Choosing operators to bound an observable: 8 electrons in 7 orbitals of vinyl fluoride

Vinyl fluoride (C₂H₃F, SMILES C=CF, with its heavy atoms numbered from the left). Bond lengths in Å: C1–C2 1.31; C1–H5 1.08. We keep 8 electrons in 7 atom-centred combinations of RHF/cc-pVDZ orbitals, and freeze the other 16. They are 1 = sp(C1→C2), 2 = sp(C2→C1), 3 = sp(C1→H5), 4 = s(H5), 5 = p(F), 6 = p(C1), 7 = p(C2).

Let a_p and b_p remove an up and a down electron from orbital p, and E_pq = a_p†a_q + b_p†b_q. Then H = Σ h_pq E_pq + ½ Σ (pq|rs) (E_pq E_rs − δ_qr E_ps) is defined by these rounded integrals, with h_pq = h_qp and (pq|rs) = (qp|rs) = (rs|pq). Any others are set to zero. That can drop small repulsion integrals, apart from their mean field, which we add to h. With that and the rounding, this H is only a model of the active space. Energies are in millihartree.
h11 = −3464, h22 = −3379, h33 = −3335, h44 = −2507, h55 = −3079, h66 = −3091, h77 = −2997, h12 = −677, h13 = −157, h14 = −94, h23 = −8, h24 = −54, h34 = −399, h56 = −9, h57 = −92, h67 = −97
(11|11) = 832, (11|22) = 563, (11|33) = 651, (11|44) = 374, (11|55) = 253, (11|66) = 616, (11|77) = 417, (22|22) = 861, (22|33) = 410, (22|44) = 273, (22|55) = 336, (22|66) = 415, (22|77) = 641, (33|33) = 814, (33|44) = 505, (33|55) = 221, (33|66) = 606, (33|77) = 323, (44|44) = 803, (44|55) = 197, (44|66) = 377, (44|77) = 233, (55|55) = 913, (55|66) = 218, (55|77) = 347, (66|66) = 601, (66|77) = 340, (77|77) = 629
(12|12) = 17, (13|13) = 61, (14|14) = 8, (16|16) = 75, (17|17) = 4, (23|23) = 10, (26|26) = 4, (27|27) = 84, (34|34) = 16, (36|36) = 64, (37|37) = 2, (46|46) = 5, (57|57) = 3, (67|67) = 7
(11|12) = 27, (11|13) = 7, (11|14) = 29, (11|24) = −5, (11|34) = −26, (11|56) = 5, (11|57) = −6, (11|67) = −4, (22|12) = 29, (22|13) = 9, (22|14) = 19, (22|23) = −41, (22|24) = −7, (22|34) = −10, (22|57) = −9, (22|67) = −4, (33|12) = −7, (33|13) = 20, (33|14) = 8, (33|23) = 32, (33|24) = −4, (33|34) = 2, (33|56) = 7, (33|57) = −4, (33|67) = −19, (44|12) = −3, (44|13) = 19, (44|14) = −26, (44|23) = 20, (44|24) = −2, (44|34) = 26, (44|56) = 3, (44|67) = −7, (55|12) = −3, (55|13) = 16, (55|14) = 5, (55|23) = −7, (55|56) = 6, (55|57) = −9, (55|67) = −7, (66|12) = 4, (66|13) = 5, (66|14) = 15, (66|23) = 14, (66|24) = −3, (66|34) = −12, (66|56) = 5, (66|57) = −5, (66|67) = −10, (77|12) = 6, (77|13) = 9, (77|14) = 13, (77|23) = −29, (77|24) = −5, (77|34) = −6, (77|57) = −4, (77|67) = −12
(12|13) = 4, (12|14) = 2, (12|23) = −4, (12|67) = 7, (13|14) = −8, (13|23) = −3, (13|34) = 7, (13|67) = 2, (14|23) = −2, (14|34) = −4, (16|17) = 8, (16|25) = −2, (16|26) = 6, (16|27) = 26, (16|36) = 34, (16|37) = −4, (16|46) = 4, (17|26) = 3, (17|27) = 7, (17|36) = 3, (23|67) = −2, (25|27) = −5, (26|27) = 9, (26|36) = 5, (27|36) = 8, (27|37) = −5, (27|46) = 2, (35|36) = 2, (36|37) = −7, (36|46) = 3

E₀ is the lowest energy of this finite-basis H for 8 electrons with total spin 0. ⟨H⟩ is linear in the moments γ_pq = ⟨E_pq⟩ and Γ(pq|rs) = ⟨E_pq E_rs⟩ − δ_qr γ_ps, the spin-free one- and two-electron reduced density matrices (RDMs). As H is real, we can take the state to be real, with γ_pq = γ_qp and Γ(pq|rs) = Γ(rs|pq) = Γ(qp|sr). Minimizing ⟨H⟩ over all values of the moments that meet a chosen set of necessary conditions is a semidefinite program, and gives a lower bound (the variational 2-RDM method, or bootstrap).

Our operators are the excitations E_pq, the triplet excitations M_pq = √6 b_p†a_q, the singlet pairs S_pq = b_q a_p + b_p a_q, the triplet pairs T_pq = √6 a_q a_p, the hole pairs S† and T†, and c_p = √2 a_p and c†. The square roots only clear fractions. Averaging a state over all directions of its spin leaves γ and Γ unchanged, so we always do so, for trial states too. Then γ and Γ determine the averages of our operators' products. Normal ordering gives
⟨E_pq†E_rs⟩ = δ_pr γ_qs + Γ(qp|rs)
⟨S_pq†S_rs⟩ = Γ(pr|qs) + Γ(ps|qr)
⟨T_pq†T_rs⟩ = Γ(pr|qs) − Γ(ps|qr)
For holes, add 2δ_pq w_rs + 2δ_rs w_pq − δ_ps w_rq − δ_rq w_ps to each Γ(pq|rs), where w = δ − γ.

The N-representability conditions that we impose are:
- Sum rules, two for the number of electrons and one for the total spin: Σ γ_pp = 8, Σ_r Γ(pq|rr) = 7γ_pq and Σ_r Γ(pr|rq) = −2γ_pq.
- Box bounds: 0 ≤ γ_pp ≤ 2, 0 ≤ Γ(pp|qq) ≤ 4, and any other γ is within ±1 and Γ within ±2.
- ⟨A†A⟩ ≥ 0 for each single operator A above.
- The square O†O has ⟨O†O⟩ ≥ 0 for every real combination O of the operators in a chosen basis, so that their moment matrix ⟨A†B⟩ is positive semidefinite. It has a block for each type of operator, and the constant 1 counts as type E. Complete blocks give the P (S, T), Q (S†, T†) and G (E, M) conditions.

This H is small enough to diagonalize, so we do that first. To make a trial state, we take the main kets of the exact lowest state, and optimize and round their amplitudes. This trial state, which we don't normalize, gives an upper bound. In its kets, pq creates the singlet pair a_p†b_q† + a_q†b_p†, and pp creates a_p†b_p†.
ψ = 100|12 34 55 67⟩ + 94|12 33 55 67⟩ + 86|22 34 55 67⟩ + 85|11 34 55 67⟩ + 85|22 33 55 67⟩ + 77|11 33 55 67⟩ + 75|22 34 55 66⟩ + 72|22 33 55 66⟩ + 69|12 44 55 67⟩ + 67|12 34 55 66⟩ + 66|11 33 55 77⟩ + 65|11 34 55 77⟩ + 63|11 44 55 67⟩ + 63|12 33 55 77⟩ + 62|12 33 55 66⟩ + 60|12 34 55 77⟩ + 57|22 44 55 67⟩ + 54|22 44 55 66⟩ + 52|12 44 55 66⟩ + 49|11 34 55 66⟩ + 49|22 33 55 77⟩ + 46|11 44 55 77⟩ + 44|22 34 55 77⟩ + 43|11 33 55 66⟩ + 40|12 44 55 77⟩ + 39|11 44 55 66⟩ + 28|22 44 55 77⟩ − 21|12 34 56 77⟩ − 20|11 34 56 77⟩ − 20|12 33 56 77⟩ − 18|11 33 56 77⟩ − 18|22 33 56 77⟩ − 18|22 34 56 77⟩ + 17|22 34 57 66⟩ + 16|12 34 57 66⟩ − 16|12 44 56 77⟩ + 16|22 33 57 66⟩ − 15|11 44 56 77⟩ + 15|12 33 57 66⟩ + 13|11 34 57 66⟩ + 13|12 44 57 66⟩ − 13|22 44 56 77⟩ + 13|22 44 57 66⟩ + 11|11 33 57 66⟩ + 11|11 44 57 66⟩ + 7|16 27 33 55⟩ + 7|16 27 34 55⟩ + 5|11 36 47 55⟩ + 5|12 36 47 55⟩ + 5|16 27 44 55⟩ + 5|22 36 47 55⟩ − 4|11 22 33 55⟩ − 4|11 22 34 55⟩ − 4|13 22 55 77⟩ − 4|13 44 55 67⟩ + 3|11 23 55 77⟩ − 3|13 44 55 66⟩ − 3|14 22 55 77⟩ − 3|23 44 55 66⟩ − 3|23 44 55 67⟩ − 2|12 55 66 77⟩ − 2|13 22 55 67⟩ + 2|13 24 55 67⟩ + 2|14 33 55 66⟩ + 2|14 33 55 67⟩ − 2|34 55 66 77⟩ + |12 34 66 77⟩
Its energy is U ≈ −16444.225, and its correlation energy, counted from the determinant of its most occupied natural orbitals, is 64. The orbitals hold 0.98, 1.02, 1.12, 0.88, 1.95, 1.05 and 1.00 electrons. By the gap we mean U minus the lower bound, and by a gain or loss a rise or fall of the lower bound. We also solve with complete blocks beforehand, and use that bound and E₀ to judge our progress and decide when to stop.

We want to bound X = γ11 in the lowest state with this number and spin. It is the number of electrons in orbital 1, and is 0.98 in ψ. That lowest state has ⟨H⟩ ≤ U, so we add that to the conditions, and find the least and the greatest X that they allow. We start from 49 operators, add 37 by a greedy search for the energy's bound, and drop 1 that adds little to it. That gives this basis:
Complete blocks: S
Block E: 1, E11, E12, E16, E17, E21, E22, E23, E27, E33, E36, E43, E63, E66, E75, E77
Block M: M14, M24
Block S†: all but S15†, S16†, S17†, S25†, S26†, S27†, S35†, S36†, S37†, S45†, S46†, S47† and S55†
Block T: all but T45
Block T†: T17†, T25†, T27†, T37†

We first find the interval that complete blocks allow, so that we can stop if ours gets nearly as narrow. At each step we look for single operators or groups of up to three that would rule out the solution at either end, and shortlist them by cheap estimates that use ψ. We try each candidate by solving for both ends again, and keep the one that narrows the interval most per operator. Those that we show or work through are picked afterwards: the winner, the best for each end and for the energy, and a sample that favours the better ones. We give each with the lowest eigenvalue that its block would have at each end's solution, and with what it would gain for the energy's own lower bound. The ends are rounded outwards, and their rises and falls follow from the rounded ends. Choices are made before rounding, and ties or very near ties are broken arbitrarily. Gains, losses and computed bounds follow from the rounded gaps, so a very small gain or loss shows as zero. Moments, matrix entries, weights and other diagnostics are each rounded from unrounded values, so they can disagree in the last digits, or show as zero when small. Numbers are computed in floating point unless they are called proved. Proved bounds are also rounded outwards, and the proof rounds U up. By the minimizer we mean the optimal moments, taken near their analytic centre if they aren't unique.

Step 1. Now 0.532 ≤ X ≤ 1.381, and the gap is 128.7. We try 29 candidates, and show 8.
The solution with the least X has Γ(15|36) = −0.75 (0.00 in ψ; coefficient 0 in ⟨H⟩), Γ(36|63) = −0.92 (−0.61 in ψ; coefficient 64 in ⟨H⟩, counting every term with this moment), γ33 = 1.15, γ55 = 1.89, γ66 = 1.33, Γ(15|51) = −0.43, Γ(15|63) = 0.40 and Γ(36|36) = 0.01. For O = E63 + 0.6 E15 − 0.4 E36,
⟨O†O⟩ = [γ33 + Γ(36|63)] + 0.36[γ55 + Γ(15|51)] + 0.16[γ66 + Γ(36|63)] + 1.2Γ(15|36) − 0.8Γ(36|36) − 0.48Γ(15|63) = 0.23 + 0.53 + 0.07 − 0.90 − 0.01 − 0.19 = −0.27, against 0.94 in ψ.
add | eigenvalue at the least X | at the greatest | rise of the least X | fall of the greatest | gain for the energy
E13 | −0.045 | −0.31 | 0.005 | 0.015 | 7.8
E15 | −0.37 | −1.1 | 0.002 | 0.004 | 1.9
E46 | −0.57 | −0.33 | 0.030 | 0.010 | 5.9
E53 | −1.5 | −1.6 | 0.001 | 0.002 | 0.8
E56 | −0.57 | −0.82 | 0.007 | 0.007 | 3.1
S55† | −1.4 | −1.4 | 0.019 | 0.009 | 7.0
T15† | −0.64 | −0.55 | 0.017 | 0.004 | 4.4
T16† | −1.4 | −0.31 | 0.015 | 0.002 | 1.0
We keep E46, which moves an electron from p(C1) to s(H5).

Step 2. Now 0.562 ≤ X ≤ 1.371, and the gap is 122.8. We try 27 candidates, and show 7.
The solution with the greatest X has Γ(57|76) = −0.22 (0.32 in ψ; coefficient 0 in ⟨H⟩). For A = E76, B = E77 and C = E75,
⟨A†A⟩ = γ66 + Γ(67|76) = 1.59
⟨A†B⟩ = γ67 + Γ(67|77) = 1.41, ⟨B†B⟩ = γ77 + Γ(77|77) = 1.61
⟨A†C⟩ = γ56 + Γ(57|76) = −0.36, ⟨B†C⟩ = γ57 + Γ(57|77) = 0.52, ⟨C†C⟩ = γ55 + Γ(57|75) = 0.87
So O = A − B + 0.8C has ⟨O†O⟩ = −0.47, against 0.52 in ψ.
add | at the least | at the greatest | rise | fall | energy
E15, E53, E73 | −1.9 | −2.5 | 0.021 | 0.015 | 7.8
E26, E54, E64 | −2.8 | −1.8 | 0.011 | 0.017 | 11.6
E44, E56 | −2.2 | −1.0 | 0.018 | 0.015 | 7.8
E57 | −0.40 | −0.59 | 0.016 | 0.009 | 5.7
E76 | −0.35 | −0.42 | 0.014 | 0.015 | 7.0
S55† | −1.3 | −1.4 | 0.017 | 0.009 | 6.3
T15† | −0.60 | −0.48 | 0.020 | 0.003 | 3.3
We keep E76, which moves an electron from p(C1) to p(C2).

Step 3. Now 0.576 ≤ X ≤ 1.356, and the gap is 115.8. We try 27 candidates, and show 7.
The solution with the least X has Γ(44|56) = −1.66 (−0.18 in ψ; coefficient 6 in ⟨H⟩), γ44 = 0.86, γ66 = 1.30, Γ(44|44) = 0.22 and Γ(56|65) = −1.19. For O = E56 + 0.7 E44,
⟨O†O⟩ = [γ66 + Γ(56|65)] + 0.49[γ44 + Γ(44|44)] + 1.4Γ(44|56) = 0.11 + 0.53 − 2.32 = −1.68, against 0.41 in ψ.
add | at the least | at the greatest | rise | fall | energy
E44, E56 | −1.9 | −0.93 | 0.015 | 0.010 | 5.6
E51 | −0.65 | −1.3 | 0.001 | 0.001 | 0.2
E56 | −0.79 | −0.89 | 0.008 | 0.005 | 2.7
E65 | −0.69 | −0.51 | 0.008 | 0.002 | 1.0
E67 | −0.32 | −0.20 | 0.026 | 0.018 | 10.4
M56 | −1.0 | −0.72 | 0.000 | 0.000 | 0.0
T15† | −0.63 | −0.76 | 0.023 | 0.009 | 6.9
We keep E67, which moves an electron from p(C2) to p(C1).

Step 4. Now 0.602 ≤ X ≤ 1.338, and the gap is 105.4. We try 25 candidates, and show 9.
The solution with the least X has Γ(25|36) = −0.62 (0.00 in ψ; coefficient 0 in ⟨H⟩), Γ(25|46) = −0.49 (0.00 in ψ; coefficient 0 in ⟨H⟩), Γ(25|52) = −1.34 (−0.99 in ψ; coefficient 0 in ⟨H⟩), γ22 = 1.34, γ66 = 1.24, Γ(36|63) = −0.82, Γ(36|64) = −0.54 and Γ(46|64) = −0.38. For O = E52 + 0.8 E36 + 0.6 E46,
⟨O†O⟩ = [γ22 + Γ(25|52)] + 0.64[γ66 + Γ(36|63)] + 0.36[γ66 + Γ(46|64)] + 1.6Γ(25|36) + 1.2Γ(25|46) + 0.96Γ(36|64) = 0.00 + 0.27 + 0.31 − 0.99 − 0.59 − 0.52 = −1.52, against 0.04 in ψ.
add | at the least | at the greatest | rise | fall | energy
E37 | −0.18 | −0.30 | 0.004 | 0.010 | 4.5
E52 | −0.93 | −0.56 | 0.001 | 0.001 | 0.2
E54 | −1.1 | −0.95 | 0.002 | 0.004 | 1.9
E56 | −0.78 | −0.69 | 0.006 | 0.005 | 2.4
E57 | −0.79 | −0.78 | 0.021 | 0.013 | 9.2
S55† | −1.3 | −1.4 | 0.018 | 0.013 | 8.2
T45 | −2.1 | −1.3 | 0.002 | 0.003 | 1.1
T15† | −0.62 | −0.65 | 0.022 | 0.011 | 9.2
T35†, T47† | −1.6 | −2.6 | 0.008 | 0.012 | 6.1
We keep E57, which moves an electron from p(C2) to p(F).

Step 5. Now 0.623 ≤ X ≤ 1.325, and the gap is 96.2. We try 31 candidates, and show 10.
The solution with the greatest X has Γ(44|57) = −0.24 (0.20 in ψ; coefficient 0 in ⟨H⟩). For A = E57, B = E44 and C = E43,
⟨A†A⟩ = γ77 + Γ(57|75) = 0.11
⟨A†B⟩ = Γ(44|57) = −0.24, ⟨B†B⟩ = γ44 + Γ(44|44) = 1.16
⟨A†C⟩ = Γ(34|57) = 0.27, ⟨B†C⟩ = γ34 + Γ(34|44) = 1.36, ⟨C†C⟩ = γ33 + Γ(34|43) = 1.78
So O = A + 0.8B − 0.7C has ⟨O†O⟩ = −0.56, against 0.11 in ψ.
add | at the least | at the greatest | rise | fall | energy
E32 | −0.23 | −0.17 | 0.022 | 0.013 | 11.2
E44 | −0.21 | −0.47 | 0.019 | 0.026 | 12.2
E44, E56, E65 | −3.5 | −0.83 | 0.034 | 0.034 | 18.0
E45 | −0.55 | −0.62 | 0.001 | 0.006 | 1.9
E51 | −0.63 | −0.91 | 0.001 | 0.001 | 0.5
E52 | −0.82 | −0.37 | 0.002 | 0.001 | 0.5
E54 | −0.75 | −0.84 | 0.006 | 0.004 | 3.4
E55 | −0.23 | −0.47 | 0.019 | 0.026 | 12.2
M55 | −0.26 | −0.56 | 0.002 | 0.002 | 1.7
T26† | −1.8 | −0.36 | 0.002 | 0.001 | 0.3
We keep E44, which counts the electrons in s(H5).

Step 6. Now 0.642 ≤ X ≤ 1.299, and the gap is 84.0. We try 30 candidates, and show 10.
The solution with the least X has Γ(44|56) = −1.97 (−0.18 in ψ; coefficient 6 in ⟨H⟩), γ44 = 0.87, γ66 = 1.24, Γ(44|44) = 0.23 and Γ(56|65) = −1.08. For O = E56 + 0.8 E44,
⟨O†O⟩ = [γ66 + Γ(56|65)] + 0.64[γ44 + Γ(44|44)] + 1.6Γ(44|56) = 0.16 + 0.70 − 3.15 = −2.29, against 0.55 in ψ.
add | at the least | at the greatest | rise | fall | energy
E15, E25, E37 | −1.7 | −1.7 | 0.019 | 0.019 | 9.5
E25 | −1.0 | −0.52 | 0.003 | 0.003 | 1.1
E26 | −0.25 | −0.13 | 0.021 | 0.016 | 11.1
E32 | −0.26 | −0.22 | 0.024 | 0.016 | 12.4
E37 | −0.24 | −0.40 | 0.008 | 0.012 | 4.6
E47 | −0.14 | −0.38 | 0.003 | 0.010 | 3.0
E51, E52, E73 | −1.7 | −1.8 | 0.014 | 0.006 | 6.2
E56 | −2.3 | −0.39 | 0.009 | 0.005 | 3.1
T26† | −1.9 | −0.062 | 0.003 | 0.000 | 0.1
T35† | −0.95 | −1.1 | 0.007 | 0.003 | 3.1
We keep E32, which moves an electron from sp(C2→C1) to sp(C1→H5).

Step 7. Now 0.666 ≤ X ≤ 1.283, and the gap is 71.6. We try 33 candidates, and show 7.
The solution with the least X has Γ(26|62) = −0.87 (−0.52 in ψ; coefficient 4 in ⟨H⟩), Γ(16|62) = −0.68 (−0.52 in ψ; coefficient 12 in ⟨H⟩), γ66 = 1.24 and Γ(16|61) = −0.56. For O = E26 + 0.8 E16,
⟨O†O⟩ = [γ66 + Γ(26|62)] + 0.64[γ66 + Γ(16|61)] + 1.6Γ(16|62) = 0.37 + 0.44 − 1.09 = −0.28, against 0.036 in ψ.
add | at the least | at the greatest | rise | fall | energy
E25, E26 | −1.0 | −0.23 | 0.030 | 0.018 | 10.1
E26 | −0.31 | −0.14 | 0.027 | 0.018 | 9.8
E47 | −0.12 | −0.38 | 0.002 | 0.008 | 1.7
E54 | −0.076 | −0.80 | 0.000 | 0.001 | 0.1
E65 | −1.7 | −0.31 | 0.013 | 0.008 | 4.2
M57 | −1.0 | −0.70 | 0.000 | 0.000 | 0.0
T15† | −0.19 | −0.20 | 0.005 | 0.002 | 0.9
We keep E26, which moves an electron from p(C1) to sp(C2→C1).

Step 8. Now 0.693 ≤ X ≤ 1.265, and the gap is 61.8. We try 29 candidates, and show 10.
The solution with the greatest X has Γ(16|73) = 0.30 (0.01 in ψ; coefficient −8 in ⟨H⟩), Γ(26|73) = 0.25 (0.00 in ψ; coefficient 0 in ⟨H⟩), γ66 = 0.94 (1.05 in ψ), γ77 = 1.11, Γ(16|61) = −0.64, Γ(16|62) = −0.41, Γ(26|62) = −0.29 and Γ(37|73) = −0.66. For O = E16 + 0.7 E26 − 0.7 E37,
⟨O†O⟩ = [γ66 + Γ(16|61)] + 0.49[γ66 + Γ(26|62)] + 0.49[γ77 + Γ(37|73)] + 1.4Γ(16|62) − 1.4Γ(16|73) − 0.98Γ(26|73) = 0.30 + 0.32 + 0.22 − 0.57 − 0.42 − 0.25 = −0.40, against 0.27 in ψ.
add | at the least | at the greatest | rise | fall | energy
E25, E54, E64 | −1.5 | −0.88 | 0.005 | 0.002 | 1.4
E31 | −0.16 | −0.16 | 0.008 | 0.005 | 2.8
E37 | −0.49 | −0.43 | 0.012 | 0.011 | 5.1
E51 | −0.65 | −0.83 | 0.001 | 0.001 | 0.2
E52 | −0.94 | −0.44 | 0.000 | 0.001 | 0.2
E65 | −1.3 | −0.33 | 0.012 | 0.007 | 3.9
M67 | −0.61 | −0.40 | 0.006 | 0.007 | 3.1
T15† | −0.21 | −0.27 | 0.003 | 0.002 | 1.0
T16† | −0.58 | −0.050 | 0.002 | 0.002 | 0.5
T36† | −0.54 | −0.35 | 0.004 | 0.002 | 1.4
We keep E37, which moves an electron from p(C2) to sp(C1→H5).

Step 9. Now 0.705 ≤ X ≤ 1.254, and the gap is 56.7. We try 30 candidates, and show 9.
The solution with the least X has Γ(23|44) = −0.14 (−0.02 in ψ; coefficient 40 in ⟨H⟩) and Γ(23|32) = −0.69 (−0.57 in ψ; coefficient 10 in ⟨H⟩). For A = E23, B = E13, C = E44 and D = E66,
⟨A†A⟩ = γ33 + Γ(23|32) = 0.459
⟨A†B⟩ = Γ(13|32) = −0.538, ⟨B†B⟩ = γ33 + Γ(13|31) = 0.727
⟨A†C⟩ = Γ(23|44) = −0.140, ⟨B†C⟩ = Γ(13|44) = −0.077, ⟨C†C⟩ = γ44 + Γ(44|44) = 1.10
⟨A†D⟩ = Γ(23|66) = −0.039, ⟨B†D⟩ = Γ(13|66) = 0.15, ⟨C†D⟩ = Γ(44|66) = 1.06, ⟨D†D⟩ = γ66 + Γ(66|66) = 1.78
So O = A + 0.8B + 0.5C − 0.3D has ⟨O†O⟩ = −0.070, against 0.16 in ψ.
add | at the least | at the greatest | rise | fall | energy
E13 | −0.15 | −0.18 | 0.008 | 0.005 | 2.4
E15, E25, E73 | −1.3 | −1.4 | 0.008 | 0.007 | 2.9
E42 | −0.23 | −0.22 | 0.012 | 0.012 | 4.8
E53 | −1.0 | −1.3 | 0.000 | 0.001 | 0.1
E65 | −1.1 | −0.29 | 0.011 | 0.008 | 3.6
E73 | −0.10 | −0.14 | 0.003 | 0.004 | 1.6
S55† | −0.61 | −0.57 | 0.005 | 0.006 | 2.1
T46† | −0.18 | −0.28 | 0.001 | 0.002 | 0.5
T47† | −0.11 | −0.43 | 0.000 | 0.002 | 0.1
We keep E42, which moves an electron from sp(C2→C1) to s(H5).

Step 10. Now 0.717 ≤ X ≤ 1.242, and the gap is 51.9. We try 28 candidates, and show 9.
The solution with the least X has Γ(34|75) = 0.07 (0.22 in ψ; coefficient 0 in ⟨H⟩) and Γ(33|57) = 0.34 (0.25 in ψ; coefficient −8 in ⟨H⟩). For A = E57, B = E33 and C = E34,
⟨A†A⟩ = γ77 + Γ(57|75) = 0.14
⟨A†B⟩ = Γ(33|57) = 0.34, ⟨B†B⟩ = γ33 + Γ(33|33) = 1.66
⟨A†C⟩ = Γ(34|75) = 0.07, ⟨B†C⟩ = γ34 + Γ(33|34) = 1.54, ⟨C†C⟩ = γ44 + Γ(34|43) = 1.52
So O = A − 0.9B + 0.8C has ⟨O†O⟩ = −0.26, against 0.046 in ψ.
add | at the least | at the greatest | rise | fall | energy
E15, E25, E73 | −1.5 | −1.3 | 0.010 | 0.007 | 3.2
E25 | −0.68 | −0.15 | 0.003 | 0.000 | 0.4
E31 | −0.16 | −0.15 | 0.010 | 0.007 | 3.6
E34 | −0.18 | −0.15 | 0.025 | 0.022 | 9.4
E51 | −1.0 | −1.1 | 0.001 | 0.001 | 0.2
T16† | −0.44 | −0.085 | 0.002 | 0.002 | 0.6
T23†, T24†, T56† | −2.5 | −1.6 | 0.001 | 0.000 | 0.2
T36† | −0.32 | −0.17 | 0.001 | 0.001 | 0.3
T46† | −0.16 | −0.25 | 0.001 | 0.001 | 0.3
We keep E34, which moves an electron from s(H5) to sp(C1→H5).

Step 11. Now 0.742 ≤ X ≤ 1.220, and the gap is 42.5. We try 28 candidates, and show 7.
The solution with the greatest X has Γ(37|73) = −0.65 (−0.54 in ψ; coefficient 2 in ⟨H⟩), Γ(36|73) = −0.543 (−0.51 in ψ; coefficient −14 in ⟨H⟩), γ33 = 1.109 and Γ(36|63) = −0.61. For O = E63 + E73,
⟨O†O⟩ = [γ33 + Γ(36|63)] + [γ33 + Γ(37|73)] + 2Γ(36|73) = 0.499 + 0.459 − 1.086 = −0.128, against 0.082 in ψ.
add | at the least | at the greatest | rise | fall | energy
E13 | −0.14 | −0.15 | 0.014 | 0.012 | 4.8
E25 | −0.55 | −0.14 | 0.002 | 0.001 | 0.4
E56 | −1.2 | −0.36 | 0.010 | 0.006 | 2.8
E65 | −1.0 | −0.32 | 0.012 | 0.008 | 3.4
E73 | −0.10 | −0.13 | 0.003 | 0.003 | 1.5
T13†, T23†, T57† | −1.0 | −1.6 | 0.000 | 0.000 | 0.0
T16† | −0.37 | −0.083 | 0.001 | 0.002 | 0.5
We keep E13, which moves an electron from sp(C1→H5) to sp(C1→C2).

Step 12. Now 0.756 ≤ X ≤ 1.208, and the gap is 37.7. We try 28 candidates, and show 9.
The solution with the least X has Γ(44|56) = −0.78 (−0.18 in ψ; coefficient 6 in ⟨H⟩) and Γ(22|56) = 0.49 (−0.20 in ψ; coefficient 0 in ⟨H⟩). For A = E65, B = E44, C = E22 and D = E75,
⟨A†A⟩ = γ55 + Γ(56|65) = 0.84
⟨A†B⟩ = Γ(44|56) = −0.78, ⟨B†B⟩ = γ44 + Γ(44|44) = 1.13
⟨A†C⟩ = Γ(22|56) = 0.49, ⟨B†C⟩ = Γ(22|44) = 1.07, ⟨C†C⟩ = γ22 + Γ(22|22) = 1.97
⟨A†D⟩ = Γ(56|75) = −0.92, ⟨B†D⟩ = Γ(44|57) = 0.26, ⟨C†D⟩ = Γ(22|57) = 0.36, ⟨D†D⟩ = γ55 + Γ(57|75) = 1.15
So O = A + 0.8B − 0.6C + 0.5D has ⟨O†O⟩ = −1.2, against 0.73 in ψ.
add | at the least | at the greatest | rise | fall | energy
E25, E54, E64 | −0.93 | −0.78 | 0.005 | 0.005 | 1.3
E31 | −0.063 | −0.069 | 0.006 | 0.005 | 1.8
E47 | −0.10 | −0.12 | 0.006 | 0.006 | 2.0
E47, E51, E52 | −0.59 | −1.4 | 0.008 | 0.008 | 2.5
E56 | −1.0 | −0.36 | 0.011 | 0.007 | 3.0
E65 | −0.92 | −0.32 | 0.012 | 0.009 | 3.3
E74 | −0.093 | −0.070 | 0.002 | 0.004 | 1.0
T45 | −1.0 | −0.38 | 0.001 | 0.003 | 0.4
T13†, T23†, T56† | −0.42 | −1.5 | 0.000 | 0.001 | 0.1
We keep E65, which moves an electron from p(F) to p(C1).

Step 13. Now 0.768 ≤ X ≤ 1.199, and the gap is 34.4. We try 27 candidates, and show 9.
The solution with the greatest X has Γ(37|74) = −0.568 (−0.49 in ψ; coefficient 0 in ⟨H⟩), Γ(37|73) = −0.62 (−0.54 in ψ; coefficient 2 in ⟨H⟩), Γ(47|74) = −0.55 (−0.46 in ψ; coefficient 0 in ⟨H⟩) and γ77 = 1.096. For O = E37 + 0.9 E47,
⟨O†O⟩ = [γ77 + Γ(37|73)] + 0.81[γ77 + Γ(47|74)] + 1.8Γ(37|74) = 0.476 + 0.442 − 1.022 = −0.104, against 0.016 in ψ.
add | at the least | at the greatest | rise | fall | energy
E24 | −0.13 | −0.11 | 0.004 | 0.005 | 1.1
E31 | −0.10 | −0.069 | 0.006 | 0.005 | 1.7
E47 | −0.10 | −0.12 | 0.007 | 0.006 | 2.1
E56 | −0.36 | −0.34 | 0.003 | 0.004 | 1.1
M15, M25, M51 | −0.72 | −0.10 | 0.000 | 0.000 | 0.0
S55† | −1.1 | −1.3 | 0.003 | 0.004 | 1.1
T13†, T23†, T56† | −0.49 | −1.1 | 0.000 | 0.001 | 0.2
T15† | −0.14 | −0.20 | 0.002 | 0.003 | 0.8
T15†, T45† | −0.42 | −0.51 | 0.004 | 0.006 | 1.6
We keep E47, which moves an electron from p(C2) to s(H5).

Step 14. Now 0.775 ≤ X ≤ 1.193, and the gap is 32.3. We try 23 candidates, and show 6.
The solution with the greatest X has Γ(26|37) = 0.11 (0.00 in ψ; coefficient 0 in ⟨H⟩) and Γ(16|37) = 0.09 (0.00 in ψ; coefficient −8 in ⟨H⟩). For A = E73, B = E63, C = E16 and D = E26,
⟨A†A⟩ = γ33 + Γ(37|73) = 0.51
⟨A†B⟩ = Γ(36|73) = −0.53, ⟨B†B⟩ = γ33 + Γ(36|63) = 0.48
⟨A†C⟩ = Γ(16|37) = 0.09, ⟨B†C⟩ = Γ(16|36) = −0.02, ⟨C†C⟩ = γ66 + Γ(16|61) = 0.34
⟨A†D⟩ = Γ(26|37) = 0.11, ⟨B†D⟩ = Γ(26|36) = −0.01, ⟨C†D⟩ = Γ(16|62) = −0.44, ⟨D†D⟩ = γ66 + Γ(26|62) = 0.61
So O = A + 0.9B − 0.8C − 0.7D has ⟨O†O⟩ = −0.29, against 0.10 in ψ.
add | at the least | at the greatest | rise | fall | energy
E73 | −0.083 | −0.12 | 0.005 | 0.006 | 1.7
E31 | −0.084 | −0.087 | 0.006 | 0.006 | 1.7
E56 | −0.35 | −0.31 | 0.001 | 0.002 | 0.4
S55† | −1.2 | −1.1 | 0.002 | 0.003 | 0.7
T23†, T24†, T56† | −0.88 | −1.0 | 0.000 | 0.001 | 0.0
T47† | −0.13 | −0.10 | 0.001 | 0.003 | 0.6
We keep E73, which moves an electron from sp(C1→H5) to p(C2).

Step 15. Now 0.780 ≤ X ≤ 1.187, and the gap is 30.6. We try 24 candidates, and show 7.
The solution with the least X has γ11 = 0.780 (0.98 in ψ), Γ(13|57) = −0.087 (0.00 in ψ; coefficient 0 in ⟨H⟩), γ22 = 1.22, γ77 = 0.90, Γ(13|31) = −0.476, Γ(13|42) = −0.439, Γ(24|42) = −0.57, Γ(24|57) = 0.014 and Γ(57|75) = −0.80. For O = E31 + 0.6 E42 + 0.6 E57,
⟨O†O⟩ = [γ11 + Γ(13|31)] + 0.36[γ22 + Γ(24|42)] + 0.36[γ77 + Γ(57|75)] + 1.2Γ(13|42) + 1.2Γ(13|57) + 0.72Γ(24|57) = 0.304 + 0.234 + 0.036 − 0.527 − 0.104 + 0.010 = −0.047, against 0.078 in ψ.
add | at the least | at the greatest | rise | fall | energy
E24 | −0.14 | −0.11 | 0.003 | 0.004 | 0.8
E25 | −0.15 | −0.070 | 0.005 | 0.005 | 1.6
E31 | −0.10 | −0.094 | 0.005 | 0.006 | 1.6
E35 | −0.11 | −0.10 | 0.003 | 0.004 | 1.0
E51 | −0.090 | −0.34 | 0.000 | 0.001 | 0.1
T45 | −0.31 | −0.38 | 0.001 | 0.003 | 0.5
T15† | −0.17 | −0.21 | 0.003 | 0.003 | 0.8
We keep E31, which moves an electron from sp(C1→C2) to sp(C1→H5).

Step 16. Now 0.785 ≤ X ≤ 1.181, and the gap is 29.02. We try 25 candidates, and show 5.
The solution with the greatest X has Γ(16|52) = 0.28 (0.11 in ψ; coefficient −4 in ⟨H⟩) and Γ(16|61) = −0.62 (−0.53 in ψ; coefficient 75 in ⟨H⟩). For A = E16, B = E27 and C = E25,
⟨A†A⟩ = γ66 + Γ(16|61) = 0.35
⟨A†B⟩ = Γ(16|72) = −0.421, ⟨B†B⟩ = γ77 + Γ(27|72) = 0.58
⟨A†C⟩ = Γ(16|52) = 0.28, ⟨B†C⟩ = γ57 + Γ(25|72) = 0.15, ⟨C†C⟩ = γ55 + Γ(25|52) = 1.14
So O = A + 0.7B − 0.3C has ⟨O†O⟩ = −0.084, against 0.086 in ψ.
add | at the least | at the greatest | rise | fall | energy
E25 | −0.16 | −0.074 | 0.006 | 0.005 | 1.63
E35 | −0.12 | −0.082 | 0.004 | 0.002 | 0.89
M57 | −0.35 | −0.12 | 0.000 | 0.000 | 0.00
S55† | −1.0 | −0.86 | 0.003 | 0.003 | 0.83
T46† | −0.12 | −0.079 | 0.001 | 0.000 | 0.15
We keep E25, which moves an electron from p(F) to sp(C2→C1).

Step 17. Now 0.791 ≤ X ≤ 1.176, and the gap is 27.39. We try 24 candidates, and show 5.
The solution with the least X has Γ(25|25) = 0.33 (0.00 in ψ; coefficient 0 in ⟨H⟩) and Γ(15|25) = 0.24 (0.00 in ψ; coefficient 0 in ⟨H⟩). For A = S55†, B = S22† and C = S12†,
⟨A†A⟩ = 4 − 4γ55 + 2Γ(55|55) = 0
⟨A†B⟩ = 2Γ(25|25) = 0.66, ⟨B†B⟩ = 4 − 4γ22 + 2Γ(22|22) = 0.50
⟨A†C⟩ = 2Γ(15|25) = 0.48, ⟨B†C⟩ = −2γ12 + 2Γ(12|22) = −0.72, ⟨C†C⟩ = 2 − γ11 − γ22 + Γ(11|22) + Γ(12|21) = 1.11
So O = A − 0.8B − 0.6C has ⟨O†O⟩ = −1.6, against 0.02 in ψ.
add | at the least | at the greatest | rise | fall | energy
E52 | −0.21 | −0.20 | 0.001 | 0.002 | 0.29
E53 | −0.12 | −0.24 | 0.000 | 0.001 | 0.16
M15, M25, M52 | −1.1 | −0.61 | 0.000 | 0.000 | 0.00
S55† | −0.92 | −0.83 | 0.003 | 0.003 | 0.87
T16† | −0.037 | −0.038 | 0.000 | 0.001 | 0.23
We keep S55†, which puts a singlet pair into p(F).

Step 18. Now 0.794 ≤ X ≤ 1.173, and the gap is 26.52. We try 22 candidates, and show 8.
The solution with the greatest X has γ11 = 1.17 (0.98 in ψ) and γ77 = 1.08 (1.00 in ψ). For A = T17†, B = T26† and C = T27†,
⟨A†A⟩ = 6 − 3γ11 − 3γ77 + Γ(11|77) − Γ(17|71) = 1.125
⟨A†B⟩ = Γ(12|76) − Γ(16|72) = 1.411, ⟨B†B⟩ = 6 − 3γ22 − 3γ66 + Γ(22|66) − Γ(26|62) = 1.81
⟨A†C⟩ = −3γ12 + Γ(12|77) − Γ(17|72) = −1.327, ⟨B†C⟩ = −3γ67 + Γ(22|67) − Γ(26|72) = −1.557, ⟨C†C⟩ = 6 − 3γ22 − 3γ77 + Γ(22|77) − Γ(27|72) = 1.60
So O = A − 0.4B + 0.4C has ⟨O†O⟩ = −0.022, against 0.11 in ψ.
add | at the least | at the greatest | rise | fall | energy
E15 | −0.095 | −0.11 | 0.001 | 0.001 | 0.23
E24 | −0.064 | −0.030 | 0.001 | 0.002 | 0.39
E51 | −0.12 | −0.19 | 0.000 | 0.001 | 0.15
E52 | −0.14 | −0.19 | 0.001 | 0.002 | 0.31
E53 | −0.087 | −0.14 | 0.000 | 0.001 | 0.16
E53, E62, E72 | −0.32 | −0.22 | 0.002 | 0.003 | 0.54
T14†, T23†, T57† | −0.15 | −0.32 | 0.000 | 0.001 | 0.09
T26† | −0.046 | −0.029 | 0.002 | 0.002 | 0.44
We keep T26†, which puts a triplet pair into sp(C2→C1) and p(C1).

Step 19. Now 0.796 ≤ X ≤ 1.171, and the gap is 26.08. We try 25 candidates, and show 10.
The solution with the least X has Γ(25|54) = −0.12 (−0.02 in ψ; coefficient 0 in ⟨H⟩), Γ(25|52) = −1.19 (−0.99 in ψ; coefficient 0 in ⟨H⟩), Γ(25|64) = 0.15 (0.00 in ψ; coefficient 0 in ⟨H⟩), γ22 = 1.20, γ24 = 0.04, γ44 = 0.87, Γ(45|54) = −0.85, Γ(45|64) = 0.19 and Γ(46|64) = −0.43. For O = E54 + 0.9 E52 − 0.5 E64,
⟨O†O⟩ = [γ44 + Γ(45|54)] + 0.81[γ22 + Γ(25|52)] + 0.25[γ44 + Γ(46|64)] + 1.8[γ24 + Γ(25|54)] − Γ(45|64) − 0.9Γ(25|64) = 0.02 + 0.01 + 0.11 − 0.14 − 0.19 − 0.14 = −0.33, against 0.061 in ψ.
add | at the least | at the greatest | rise | fall | energy
E52, E54, E64 | −0.31 | −0.35 | 0.005 | 0.004 | 1.22
E24 | −0.035 | −0.022 | 0.001 | 0.002 | 0.31
E35 | −0.025 | −0.023 | 0.000 | 0.000 | 0.13
E52 | −0.18 | −0.20 | 0.000 | 0.002 | 0.25
E53 | −0.11 | −0.15 | 0.000 | 0.001 | 0.15
E54 | −0.18 | −0.29 | 0.001 | 0.001 | 0.23
S36†, S37†, S45† | −0.15 | −0.14 | 0.001 | 0.001 | 0.32
T45 | −0.23 | −0.19 | 0.000 | 0.001 | 0.11
T15† | −0.032 | −0.023 | 0.000 | 0.000 | 0.04
T47† | −0.049 | −0.048 | 0.000 | 0.001 | 0.06
We keep E52, E54 and E64.

We have added 21 operators. We stop here to keep the program small. A greedy search for the energy's bound, in which we allow larger groups, would have added E13, E14, E24, E25, E26, E31, E32, E34, E37, E41, E42, E44, E46, E47, E56, E57, E65, E67, E73, E76 and S55† instead.
basis | least X | greatest X | energy's gap
chosen for X | 0.80 | 1.17 | 24.86
chosen for the energy | 0.80 | 1.17 | 24.30
complete | 0.88 | 1.09 | 6.89

For a proof, we bound H + fX from below with our basis, where 1/|f| is about the multiplier of the energy condition at each end. The certificates, rounded to rational numbers and verified in exact arithmetic, prove that in every state with this number and spin:
⟨H⟩ + 270X ≥ −16228, so ⟨H⟩ ≤ −16444 gives X ≥ 0.80.
⟨H⟩ − 270X ≥ −16760, so ⟨H⟩ ≤ −16444 gives X ≤ 1.18.
So we have proved 0.80 ≤ X ≤ 1.18 in the lowest state of this H with this number and spin. The exact state from our earlier diagonalization has X ≈ 0.98.